Turning an unconverged T2′ solve into a rigorous bound

Example 1: triplet carbonyl selenide, in 6-31G

Triplet carbonyl selenide (COSe, SMILES O=C=[Se]). Its nuclei are fixed at these points, in Å:
O −0.247 −2.089 0
C 0.487 −1.186 0
Se −0.028 0.701 0
We keep 16 electrons in 29 localized ROHF/6-31G orbitals of the triplet, and freeze 32 core electrons. Filled in Hartree–Fock: 1 = sp(O), 2 = σ(O–C), 3 = π(O–C), 4 = πz(O–C), 5 = σ(C–Se), 6 = s(Se), 7 = pz(Se). Half filled: 8 = σ*(O–C–Se), 9 = p(Se). Empty: 10 = πz*(O–C), 11 = σ*(O–C), 12 = σ*(C–Se). Outer (empty, and beyond the valence shells): 13–16 = s, px, py, pz on O; 17–20 = s, px, py, pz on C; 21–29 = s, px, py, pz, dxy, dyz, dz², dxz, dx²−y² on Se.

H is the Hamiltonian in these orbitals, defined by its integrals rounded to doubles, and E₀ is its lowest triplet energy, in this finite basis and not the continuum. Energies are in millihartree, measured from the Hartree–Fock energy, rounded to −2512.08629 hartree. Hartree–Fock means the solution that our iterations reach, which need not be the lowest. Bounds are proved, rounding errors included, and other numbers are only computed. The bounds are rounded outwards, and the windows between them come from the printed numbers. A solve can stop short of its optimum, usually by under 0.1 millihartree, so two solves of the same program can differ slightly.

A lower bound L comes from a semidefinite program that writes H − L as a sum of squares, plus terms that vanish at this electron number and spin. The P, Q and G conditions supply the squares O†O in which O is a sum of terms a_p a_q (P), of terms a†_p a†_q (Q), or of terms a†_p a_q and a constant (G). The T2′ condition supplies (C + u)†(C + u) + (C + v)(C + v)†, whose three-body parts cancel. Here C is a sum of cubic terms a†_p a_q a_r, and u and v are sums of single annihilators. We take the state with S_z = S, and use the terms of T2′ that change S_z by ½. The dual program minimizes the energy over one- and two-electron density matrices that give the vanishing terms a zero mean and no allowed square a negative one. No real state need have these relaxed density matrices.

An upper bound comes from a trial state, for which we try two or more choices of orbitals and starting point, suggested by a rough solve with T2′, and keep the most promising. Apart from the bound, we compute the state's second-order perturbation correction, from a random sample of its terms if there are too many to sum.

A selected-CI trial state of about 1 million determinants in localized orbitals gives E₀ ≤ −262.6, and second-order perturbation theory would lower its energy by 3.4. P, Q and G give E₀ ≥ −348.4, so the window between the bounds is 85.8 wide.

An iterative solver never satisfies the identity exactly. Any coefficients prove some bound. Subtract the Q, G and T2′ squares and the vanishing terms from H, choosing the latter so that no one-electron part is left. What remains is a constant c plus a sum over pairs of electrons of one two-electron operator K, which in an exact certificate would be the Gram matrix of the P squares. Each pair contributes at least K's lowest eigenvalue λ for its spin. With 9 electrons of spin up and 7 of spin down, there are 9·8/2 = 36 pairs ↑↑, 9·7 = 63 pairs ↑↓ and 7·6/2 = 21 ↓↓. So E₀ ≥ c + 36 λ(↑↑) + 63 λ(↑↓) + 21 λ(↓↓). In the tables we round c and each λ down, and work out that bound from them.

We add T2′, and solve with an augmented Lagrangian method that works on the squares' coefficients directly. It penalizes the identity's squared error, its Lagrange multipliers are the density matrices, and each step is one quasi-Newton update. We stop after various numbers of steps. The energy of the density matrices is no bound, as they aren't yet feasible or optimal.
steps | energy of the density matrices | c | λ(↑↑) | λ(↑↓) | λ(↓↓) | E₀ ≥
20 | −261.1 | −1034.28 | −34.3 | −39.3 | −23.8 | −5244.8
45 | −266.6 | −455.96 | −6.85 | −13.4 | −6.37 | −1680.6
75 | −267.0 | −292.52 | −1.58 | −3.14 | −1.63 | −581.5
115 | −269.2 | −276.13 | −1.19 | −1.93 | −2.18 | −486.4
165 | −268.4 | −271.20 | −0.760 | −1.26 | −2.02 | −420.4
225 | −269.8 | −270.32 | −0.679 | −1.32 | −2.53 | −431.1
380 | −269.2 | −269.99 | −0.0570 | −0.366 | −0.842 | −312.8

Look at step 75, where the eigenvalues cost about 36·1.58 + 63·3.14 + 21·1.63 = 288.9. That assumes that every pair sits in K's lowest eigenvector. Here are its three lowest for each spin, with their largest components on pairs of orbitals, and the number of pairs that the trial state has in each.
spin | eigenvalue | largest components | pairs in the trial state
↑↑ | −1.58 | 0.52 (12,10) + 0.34 (10,5) − 0.25 (12,4) | 0.037
↑↑ | −1.57 | 0.52 (12,8) − 0.32 (12,5) + 0.25 (12,11) | 0.079
↑↑ | −1.50 | 0.47 (10,8) − 0.41 (11,10) − 0.33 (10,3) | 0.038
↑↓ | −3.14 | 0.68 (10,10) − 0.40 (4,4) + 0.33 (10,4) | 0.29
↑↓ | −2.60 | 0.44 (12,12) + 0.33 (12,5) − 0.26 (12,8) | 0.17
↑↓ | −2.33 | 0.33 (1,1) + 0.32 (3,3) + 0.31 (2,2) | 0.45
↓↓ | −1.63 | 0.58 (10,8) − 0.50 (8,4) − 0.31 (12,10) | 0.042
↓↓ | −1.63 | 0.42 (21,12) − 0.30 (23,21) − 0.26 (22,21) | 0.001
↓↓ | −1.59 | 0.40 (11,8) + 0.39 (8,5) − 0.30 (12,8) | 0.061

One remedy bounds the remainder with P, Q and G in place of P alone. We hold that step's T2′ squares fixed, multiply their sum by a factor θ, and solve the cheaper program for the other squares. Taking θ below 1 leaves a share of H to absorb the error. For an exact certificate it would cost at most (1 − θ) times the gain of T2′ over P, Q and G.
θ | E₀ ≥ | window
1 | −325.8 | 63.2
0.995 | −309.2 | 46.6
0.99 | −302.0 | 39.4
0.98 | −294.7 | 32.1
0.9 | −285.9 | 23.3

Another remedy repairs the identity. From step 75 we stop optimizing the bound, and only minimize the identity's squared error over the coefficients of all the squares.
repair steps | c | λ(↑↑) | λ(↑↓) | λ(↓↓) | E₀ ≥
2 | −286.67 | −1.12 | −1.79 | −1.18 | −464.6
5 | −276.17 | −0.470 | −1.09 | −0.637 | −375.2
10 | −274.90 | −0.161 | −0.499 | −0.384 | −320.2
20 | −275.83 | −0.147 | −0.405 | −0.295 | −312.9
40 | −275.00 | −0.0048 | −0.0100 | −0.0057 | −276.0
80 | −274.98 | −0.0001 | −0.0001 | −0.0001 | −275.0

Such a direct repair can cost the bound more than it needs to. A gradual one first goes on optimizing with the density matrices held fixed, while it raises the penalty on the error in three stages of 40 steps. Here are both, from each stop. From the 30th repair step on we check the bound now and then, until the error is negligible or we reach 300 steps, and give the best.
steps | E₀ ≥, after a direct repair | after a gradual one
20 | −340.0 | −272.0
45 | −285.9 | −270.7
75 | −275.0 | −270.1
115 | −271.0 | −269.8
165 | −270.1 | −269.6
225 | −269.6 | −269.5
380 | −269.4 | −269.4
A converged solve gives E₀ ≥ −269.4, a window of 6.8.

Example 2: CO⁻ at 2.25 Å (doublet), in cc-pVDZ

The definitions and methods carry over from above, with every symbol now referring to this example.

CO⁻, with its nuclei 2.25 Å apart along z. We keep 11 electrons in 26 localized ROHF/cc-pVDZ orbitals of the doublet, and freeze 4 core electrons. Filled in Hartree–Fock: 1 = s(C), 2 = σ(C–O), 3 = s(O), 4 = px(O), 5 = py(O). Half filled: 6 = px(C). Empty: 7 = py(C), 8 = σ*(C–O). Outer (empty, and beyond the valence shells): 9–17 = s, px, py, pz, dxy, dyz, dz², dxz, dx²−y² on C; 18–26 = s, px, py, pz, dxy, dyz, dz², dxz, dx²−y² on O.

H is the Hamiltonian in these orbitals, defined by its integrals rounded to doubles, and E₀ is its lowest doublet energy, in this finite basis and not the continuum. Energies are in millihartree, measured from the Hartree–Fock energy, rounded to −112.35895 hartree.

A selected-CI trial state of about 500,000 determinants in atom-centred orbitals gives E₀ ≤ −387.7, and second-order perturbation theory would lower its energy by 1.9. P, Q and G give E₀ ≥ −497.4, so the window between the bounds is 109.7 wide.

With 6 electrons of spin up and 5 of spin down, there are 6·5/2 = 15 pairs ↑↑, 6·5 = 30 pairs ↑↓ and 5·4/2 = 10 ↓↓. So E₀ ≥ c + 15 λ(↑↑) + 30 λ(↑↓) + 10 λ(↓↓).

We add T2′, and solve with an augmented Lagrangian method that works on the squares' coefficients directly. We stop after various numbers of steps.
steps | energy of the density matrices | c | λ(↑↑) | λ(↑↓) | λ(↓↓) | E₀ ≥
20 | −303.8 | −1168.95 | −39.1 | −75.5 | −37.0 | −4390.5
45 | −327.5 | −603.84 | −22.6 | −39.1 | −17.0 | −2285.9
75 | −364.4 | −479.32 | −13.3 | −19.6 | −7.61 | −1343.0
115 | −413.2 | −415.44 | −5.48 | −6.65 | −2.55 | −722.7
165 | −406.0 | −408.71 | −1.67 | −2.19 | −1.72 | −516.7
225 | −400.2 | −404.98 | −0.739 | −1.34 | −0.861 | −464.9
380 | −409.7 | −407.75 | −0.576 | −0.922 | −0.625 | −450.3
620 | −406.4 | −406.10 | −0.389 | −0.750 | −0.534 | −439.8
860 | −406.3 | −406.15 | −0.144 | −1.04 | −0.420 | −443.8

Look at step 115, where the eigenvalues cost about 15·5.48 + 30·6.65 + 10·2.55 = 307.2.
spin | eigenvalue | largest components | pairs in the trial state
↑↑ | −5.48 | 0.72 (8,7) + 0.38 (7,2) − 0.27 (7,3) | 0.34
↑↑ | −4.23 | 0.91 (7,3) + 0.27 (11,3) + 0.21 (7,2) | 0.60
↑↑ | −3.64 | 0.76 (7,1) + 0.38 (7,2) + 0.25 (11,1) | 0.47
↑↓ | −6.65 | 0.75 (7,8) − 0.41 (7,2) + 0.22 (7,12) | 0.44
↑↓ | −5.04 | 0.49 (8,8) − 0.47 (8,2) − 0.47 (2,8) | 0.35
↑↓ | −4.44 | 0.77 (7,1) + 0.31 (7,2) + 0.30 (7,9) | 0.46
↓↓ | −2.55 | 0.72 (8,7) + 0.37 (7,2) + 0.27 (12,7) | 0.11
↓↓ | −2.50 | 0.86 (8,3) + 0.25 (3,2) − 0.23 (8,1) | 0.49
↓↓ | −2.32 | 0.68 (8,1) + 0.48 (8,2) − 0.30 (2,1) | 0.46

One remedy bounds the remainder with P, Q and G in place of P alone.
θ | E₀ ≥ | window
1 | −459.0 | 71.3
0.99 | −452.9 | 65.2
0.98 | −449.6 | 61.9
0.95 | −444.2 | 56.5
0.9 | −440.6 | 52.9

Another remedy repairs the identity. From step 115 we stop optimizing the bound, and only minimize the identity's squared error over the coefficients of all the squares.
repair steps | c | λ(↑↑) | λ(↑↓) | λ(↓↓) | E₀ ≥
2 | −421.31 | −4.91 | −5.81 | −1.99 | −689.2
5 | −426.42 | −4.50 | −4.94 | −1.76 | −659.8
10 | −432.95 | −4.08 | −3.93 | −1.06 | −622.7
20 | −431.85 | −0.481 | −0.782 | −0.509 | −467.7
40 | −432.10 | −0.0097 | −0.0073 | −0.0055 | −432.6
80 | −432.12 | −0.0001 | −0.0001 | −0.0001 | −432.2

steps | E₀ ≥, after a direct repair | after a gradual one
20 | −712.3 | −438.0
45 | −593.3 | −428.8
75 | −493.4 | −422.3
115 | −432.2 | −413.9
165 | −412.9 | −410.0
225 | −409.7 | −408.3
380 | −407.6 | −406.9
620 | −406.7 | −406.3
860 | −406.4 | −406.2
A converged solve gives E₀ ≥ −406.1, a window of 18.4.

Example 3: OF⁺ at 2.50 Å (triplet), in 6-31G*

The definitions and methods carry over from above, with every symbol now referring to this example.

OF⁺, with its nuclei 2.50 Å apart along z. We keep 12 electrons in 26 localized ROHF/6-31G* orbitals of the triplet, and freeze 4 core electrons. Filled in Hartree–Fock: 1 = s(O), 2 = σ(O–F), 3 = s(F), 4 = px(F), 5 = py(F). Half filled: 6 = px(O), 7 = py(O). Empty: 8 = σ*(O–F). Outer (empty, and beyond the valence shells): 9–17 = s, px, py, pz, dxy, dyz, dz², dxz, dx²−y² on O; 18–26 = s, px, py, pz, dxy, dyz, dz², dxz, dx²−y² on F.

H is the Hamiltonian in these orbitals, defined by its integrals rounded to doubles, and E₀ is its lowest triplet energy, in this finite basis and not the continuum. Energies are in millihartree, measured from the Hartree–Fock energy, rounded to −173.46837 hartree.

A selected-CI trial state of about 1 million determinants in localized orbitals gives E₀ ≤ −454.6, and second-order perturbation theory would lower its energy by 0.15. P, Q and G give E₀ ≥ −572.7, so the window between the bounds is 118.1 wide.

With 7 electrons of spin up and 5 of spin down, there are 7·6/2 = 21 pairs ↑↑, 7·5 = 35 pairs ↑↓ and 5·4/2 = 10 ↓↓. So E₀ ≥ c + 21 λ(↑↑) + 35 λ(↑↓) + 10 λ(↓↓).

We add T2′, and solve with an augmented Lagrangian method that works on the squares' coefficients directly. We stop after various numbers of steps.
steps | energy of the density matrices | c | λ(↑↑) | λ(↑↓) | λ(↓↓) | E₀ ≥
20 | −301.6 | −1278.35 | −49.2 | −95.7 | −34.2 | −6003.1
45 | −357.8 | −725.02 | −17.5 | −55.5 | −23.1 | −3266.1
75 | −428.2 | −591.36 | −19.8 | −26.0 | −12.1 | −2038.2
115 | −496.0 | −539.33 | −15.2 | −10.6 | −6.28 | −1292.4
165 | −497.6 | −496.28 | −6.35 | −5.16 | −1.97 | −830.0
225 | −489.4 | −509.03 | −3.52 | −3.22 | −1.81 | −713.8
380 | −493.8 | −493.66 | −1.48 | −2.07 | −1.90 | −616.2
620 | −490.4 | −494.77 | −0.850 | −2.03 | −0.962 | −593.3
860 | −490.8 | −493.82 | −0.468 | −0.783 | −0.316 | −534.3

Look at step 45, where the eigenvalues cost about 21·17.5 + 35·55.5 + 10·23.1 = 2541.0.
spin | eigenvalue | largest components | pairs in the trial state
↑↑ | −17.5 | 0.59 (8,1) + 0.43 (9,8) + 0.42 (15,8) | 0.45
↑↑ | −16.1 | 0.86 (20,8) − 0.38 (8,5) − 0.21 (20,12) | 0.19
↑↑ | −16.0 | 0.70 (8,3) − 0.45 (24,8) − 0.32 (18,8) | 0.56
↑↓ | −55.5 | 0.68 (8,8) + 0.46 (2,8) + 0.33 (8,2) | 0.46
↑↓ | −30.5 | 0.69 (3,8) + 0.46 (8,3) + 0.36 (18,8) | 0.58
↑↓ | −23.4 | 0.79 (4,8) + 0.50 (19,8) − 0.27 (19,21) | 0.14
↓↓ | −23.1 | 0.98 (7,6) − 0.11 (11,6) − 0.09 (11,10) | 0.001
↓↓ | −18.6 | 0.82 (8,3) − 0.33 (24,8) − 0.32 (18,8) | 0.56
↓↓ | −15.2 | 0.92 (19,8) − 0.25 (8,4) + 0.22 (21,19) | 0.047

One remedy bounds the remainder with P, Q and G in place of P alone.
θ | E₀ ≥ | window
1 | −830.1 | 375.5
0.995 | −809.2 | 354.6
0.99 | −793.9 | 339.3
0.98 | −772.4 | 317.8
0.95 | −733.4 | 278.8

Another remedy repairs the identity. From step 45 we stop optimizing the bound, and only minimize the identity's squared error over the coefficients of all the squares.
repair steps | c | λ(↑↑) | λ(↑↓) | λ(↓↓) | E₀ ≥
2 | −728.78 | −25.7 | −46.8 | −15.4 | −3060.5
5 | −675.01 | −22.7 | −36.1 | −16.3 | −2578.3
10 | −669.20 | −16.9 | −26.7 | −10.8 | −2066.6
20 | −742.53 | −5.19 | −6.46 | −6.40 | −1141.7
40 | −765.05 | −0.186 | −0.366 | −0.550 | −787.3
80 | −764.28 | −0.0008 | −0.0021 | −0.0034 | −764.5
160 | −764.27 | −0.0001 | −0.0001 | −0.0001 | −764.3

steps | E₀ ≥, after a direct repair | after a gradual one
20 | −983.5 | −548.5
45 | −764.3 | −545.5
75 | −660.9 | −531.9
115 | −568.7 | −511.9
165 | −506.9 | −500.0
225 | −501.8 | −497.6
380 | −496.5 | −494.9
620 | −495.2 | −494.2
860 | −494.4 | −493.5
A converged solve gives E₀ ≥ −492.1, a window of 37.5.